Bounds on the spin states of ions of spin 1/2 and 3/2 joined by a ligand at 150°

The cluster has six orbitals and eight electrons, with model parameters in eV:
- ion A: orbital d₁ at ε = −6; U = 8
- ligand L: orbitals x and y at ε = −6; U = 3, J = 0.6
- ion B: orbitals d₁, d₂ and d₃ at ε = −18; U = 8, J = 1
Each atom has Σ εᵢnᵢ + U Σ nᵢ↑nᵢ↓, plus Kanamori's (U − 5J/2)nᵢnⱼ − 2J Sᵢ·Sⱼ + J(c†ᵢ↑c†ᵢ↓cⱼ↓cⱼ↑ + h.c.) for each pair of its orbitals. The hopping −t Σσ (c†ᵢσ cⱼσ + h.c.) has t = 1.45 for A(d₁)–L(x); t = −1.45 for B(d₁)–L(x); t = 0.39 for A(d₁)–L(y) and B(d₁)–L(y).

E(S) is this finite model's lowest energy with total spin S, measured from −57 eV, the rounded minimum without hopping. Which spin is lowest, and how much of the Hilbert space does a proof need?

Bounds are rounded outwards (lower ones down, upper ones up, after a tiny safety margin that can shift even round values). Unless stated otherwise, differences and percentages come from the printed numbers.

Write n(s) for an atom with n electrons and spin s. The atomic multiplets used below are
- A: 0(0) at 0; 1(1/2) at −6; 2(0) at −4
- L: 2(1) at −10.8; 2(0) at −9.6 and −8.4; 3(1/2) at −12; 4(0) at −12
- B: 2(1) at −31; 3(3/2) at −39; 3(1/2) at −36; 4(1) at −37; 4(0) at −35

Sort the states of spin S into classes by the multiplet on each atom. If a state's parts have lengths xₖ, then ⟨H⟩ ≥ Σ fₖxₖ² − 2Σ τₖₗxₖxₗ, where fₖ is class k's atomic energy and τₖₗ, for l < k, is the norm of the hopping between two classes. So this comparison matrix's lowest eigenvalue bounds E(S) from below. H also conserves the parity of the electron count in each of {A(d₁), L(x), L(y), B(d₁)}, B(d₂) and B(d₃), so each parity sector can have its own matrix, and E(S) is at least the least of their bounds. Numerically a lowest state lies in (even, odd, odd) for S = 1 and 2. There the matrix has 12 classes for S = 1 and four classes for S = 2.

class | A L B | f | τ to earlier rows, S = 1 | τ to earlier rows, S = 2 | x² at the bound, S = 1 | true weight
1 | 1(1/2) 4(0) 3(3/2) | 0 | – | – | 0.406 | 0.576
2 | 1(1/2) 3(1/2) 4(1) | 2 | 1.50 to 1 | 1.50 to 1 | 0.287 | 0.195
3 | 2(0) 3(1/2) 3(3/2) | 2 | 1.50 to 1 | 1.50 to 1 | 0.147 | 0.177
4 | 1(1/2) 4(0) 3(1/2) | 3 | 1.50 to 2 | no such state | 0.044 | 0.002
5 | 1(1/2) 3(1/2) 4(0) | 4 | 1.50 to 4 | no such state | 0.003 | <10⁻⁵
6 | 2(0) 3(1/2) 3(1/2) | 5 | 1.50 to 4 | no such state | 0.017 | 0.003
7 | 2(0) 2(1) 4(1) | 5.2 | 1.50 to 2, 0.867 to 3, 1.23 to 6 | 1.50 to 2, 1.50 to 3 | 0.031 | 0.002
8 | 2(0) 2(0) 4(1) | 6.4 | 1.50 to 2, 1.23 to 3, 0.867 to 6 | no such state | 0.026 | 0.021
9 | 2(0) 2(1) 4(0) | 7.2 | 1.50 to 5, 1.50 to 6 | no such state | 0.0009 | <10⁻⁵
10 | 2(0) 2(0) 4(1) | 7.6 | 1.50 to 2, 1.23 to 3, 0.867 to 6 | no such state | 0.020 | 0.013
11 | 0(0) 4(0) 4(1) | 8 | 2.12 to 2 | no such state | 0.013 | 0.007
12 | 2(0) 4(0) 2(1) | 10 | 1.73 to 3, 1.23 to 6 | no such state | 0.005 | 0.004

With their entries unrounded, the matrices' lowest eigenvalues are at least −2.166 and −1.560. Next, keep all states below a cut in f. Alone they give an upper bound. Keeping their coupling to the rest, whose own block is replaced by floors from its comparison matrix, gives a lower bound. For S = 1 the cuts keep 1, 15, 46, 71 and 96 of 105 states. The last row is a verified diagonalization, and the others took 0.2 s in all.

method | E(1) | E(2)
classes by charge alone | ≥ −2.533 | ≥ −1.593
classes by multiplet | ≥ −2.560 | ≥ −1.593
classes by multiplet and parity | ≥ −2.166 | ≥ −1.560
cut at 1 eV | [−2.166, 0.001] | [−1.560, 0.001]
cut at 3 eV | [−2.166, −1.347] | [−1.407, −1.347]
cut at 6 eV | [−1.682, −1.367] | [−1.407, −1.406]
cut at 10 eV | [−1.682, −1.641] | [−1.407, −1.406]
cut at 16 eV | [−1.682, −1.681] | [−1.407, −1.406]
all states | [−1.6813, −1.6812] | [−1.4070, −1.4069]

For S = 1 the multiplet bound in the sector shown misses the last row's upper end by 0.4848 eV, or 29% of |E(1)|, which measures the gain from hopping. Making the true state's couplings between classes all negative accounts for 0.3% of the unrounded slack; that part is interference around loops of classes. Finer classes needn't help: for S = 1, splitting the charge classes by multiplet lowers the bound. The ground state is a triplet, as the same diagonalization puts the spins not shown at or above 0.08 eV, and the quintet is 274.2 to 274.4 meV higher. Given its upper bound, the rows down to classes by charge alone already exclude the other spin shown.

With every hopping scaled, the bound by multiplet and parity and a numerical eigenvector give these brackets.

factor | E(1) | E(2) | width/|E(1)|
0.25 | [−0.1416, −0.1362] | [−0.1354, −0.1329] | 4.0%
0.5 | [−0.570, −0.503] | [−0.492, −0.467] | 13%
1.5 | [−4.295, −3.217] | [−2.838, −2.493] | 34%
2 | [−6.619, −4.957] | [−4.206, −3.647] | 34%